Making a bootstrap see the offset charge of a loop of four Josephson junctions

Superconducting islands 1, 2 and 3 and the ground, 0, are joined by the junctions 1–0 (area 0.5), 1–3, 2–0 and 2–3. A junction of the default area, 1, has capacitance C and Josephson energy 0.5, in units of e²/2C. H = 4(n − g)ᵀc⁻¹(n − g) + V, where c is the capacitance matrix in units of C, nⱼ = −i ∂/∂φⱼ counts Cooper pairs, with no cut-off, the offset charges are g = (0.5, 0, 0.5), and
  V = −0.25 cos φ₁ − 0.5 cos φ₂ − 0.5 cos(φ₁ − φ₃) − 0.5 cos(φ₂ − φ₃).
Bound the ground energy E₀.

Bounds, including those on the charging energy, ε and the shift, are rounded outwards (lower ones down, upper ones up). Gaps and percentages come from the printed numbers.

Here c = [1.5, 0, −1; 0, 2, −1; −1, −1, 2], so the charging energy at g = 0 is 4.8n₁² + 3.2n₁n₂ + 6.4n₁n₃ + 3.2n₂² + 4.8n₂n₃ + 4.8n₃². With the offsets it is 4.8n₁² + 3.2n₁n₂ + 6.4n₁n₃ + 3.2n₂² + 4.8n₂n₃ + 4.8n₃² − 8n₁ − 4n₂ − 8n₃ + 4. With uⱼ = exp(iφⱼ), n − g has the same commutators as n, so squares alone can't prove more than the ground energy at g = 0. But charges are integers, which makes each of these products P nonnegative:
  n₁(n₁ − 1), n₂(n₂ − 1), n₃(n₃ − 1), (n₁ + n₂)(n₁ + n₂ − 1), (n₁ + n₃ − 1)(n₁ + n₃ − 2), (n₂ + n₃)(n₂ + n₃ − 1), (n₁ − n₃)(n₁ − n₃ − 1), (n₁ − n₂)(n₁ − n₂ − 1), (n₂ − n₃)(n₂ − n₃ + 1), (n₁ + n₂ + n₃ − 1)(n₁ + n₂ + n₃ − 2)

Subtracting
  1.5n₁(n₁ − 1) + 0.6n₃(n₃ − 1) + 0.6(n₂ + n₃)(n₂ + n₃ − 1)
leaves the charging energy 3.3n₁² + 3.2n₁n₂ + 6.4n₁n₃ + 2.6n₂² + 3.6n₂n₃ + 3.6n₃² − 6.5n₁ − 3.4n₂ − 6.8n₃ + 4, which is at least 0.675 for all real n. Its offset can only raise the energy, so E₀ ≥ 0.675 + min ε, where ε is the local energy of any exp F under 3.3n₁² + 3.2n₁n₂ + 6.4n₁n₃ + 2.6n₂² + 3.6n₂n₃ + 3.6n₃² + V. Take
  F = 0.07 cos φ₁ + 0.17 cos φ₂ + 0.51 cos(φ₁ − φ₃) + 0.17 cos(φ₂ − φ₃)
  ∂₁F = −0.07 sin φ₁ − 0.51 sin(φ₁ − φ₃)
  ∂₂F = −0.17 sin φ₂ − 0.17 sin(φ₂ − φ₃)
  ∂₃F = 0.51 sin(φ₁ − φ₃) + 0.17 sin(φ₂ − φ₃)
  ε = −0.14825 − 0.019 cos φ₁ − 0.058 cos φ₂ − 0.02669 cos φ₃ + 0.008085 cos 2φ₁ + 0.01904 cos(φ₁ + φ₂) − 0.245 cos(φ₁ − φ₃) − 0.03638 cos(φ₁ − φ₂) + 0.03757 cos 2φ₂ − 0.058 cos(φ₂ − φ₃) + 0.00357 cos(2φ₁ − φ₃) − 0.03638 cos(φ₁ + φ₂ − φ₃) + 0.01904 cos(φ₁ − φ₂ + φ₃) + 0.01734 cos(φ₁ − φ₂ − φ₃) + 0.02312 cos(2φ₂ − φ₃) + 0.065025 cos(2φ₁ − 2φ₃) + 0.01734 cos(φ₁ + φ₂ − 2φ₃) + 0.03757 cos(2φ₂ − 2φ₃)
A sum of squares proves ε ≥ −0.5, so E₀ ≥ 0.175. On the charge states (0, −1, 1), (0, 0, 1), (0, 1, 0), (1, −1, 1), (1, 0, 0), (1, 1, 0),
  H = [3.2, −0.25, 0, −0.125, 0, 0; −0.25, 0.8, −0.25, 0, −0.25, 0; 0, −0.25, 3.2, 0, 0, −0.125; −0.125, 0, 0, 3.2, −0.25, 0; 0, −0.25, 0, −0.25, 0.8, −0.25; 0, 0, −0.125, 0, −0.25, 3.2],
and the vector (0.1, 1, 0.1, 0.1, 1, 0.1) gives E₀ ≤ 0.502.

Level L imposes ⟨O†O⟩ ≥ 0 on products of up to L of V's exponentials, or up to L − 1 and one charge, and ⟨O†PO⟩ ≥ 0 on products of up to L − 1. The duals are checked exactly. The gap is the distance to the best upper bound, relative to the shift E₀(g) − E₀(0) ≈ 0.569.

L | free moments | lower bound without P | with P | gap | seconds
1 | 38 | −0.27 | 0.22 | 0.40 | 0.04
2 | 340 | −0.1253 | 0.4426 | 0.0046 | 7

A trial state with all |nⱼ| ≤ 9 gives E₀ ≤ 0.4452. At g = 0, the last bound without P and a similar trial state put E₀(0) in [−0.1253, −0.1242], so the shift lies in [0.5668, 0.5705].

kept at level 2 (selected cases) | lower bound | part of the full gain
no P | −0.1253 | 0%
only ⟨P⟩ ≥ 0 | 0.3708 | 87.4%
only single islands' P | 0.4233 | 96.6%
only P = n₁(n₁ − 1) | 0.3884 | 90.5%
only P = n₂(n₂ − 1) | −0.1253 | 0%
only P = n₃(n₃ − 1) | 0.2480 | 65.7%
only P = (n₁ + n₂)(n₁ + n₂ − 1) | 0.0690 | 34.2%
only P = (n₁ + n₃ − 1)(n₁ + n₃ − 2) | −0.1253 | 0%
only P = (n₂ + n₃)(n₂ + n₃ − 1) | 0.2480 | 65.7%
only P = (n₁ + n₂ + n₃ − 1)(n₁ + n₂ + n₃ − 2) | −0.1253 | 0%
everything | 0.4426 | 100%

The last optimum without P has ⟨n⟩ = g, and its least ⟨P⟩ is ⟨n₁(n₁ − 1)⟩ = −0.24, which no integer charge allows.

As the first offset varies, with the products P shifted to follow it:

g₁ | E₀, from level 2 and a trial state
0 | [0.832, 0.851]
0.1 | [0.7049, 0.7121]
0.2 | [0.5508, 0.5566]
0.3 | [0.4642, 0.4686]
0.4 | [0.4398, 0.4431]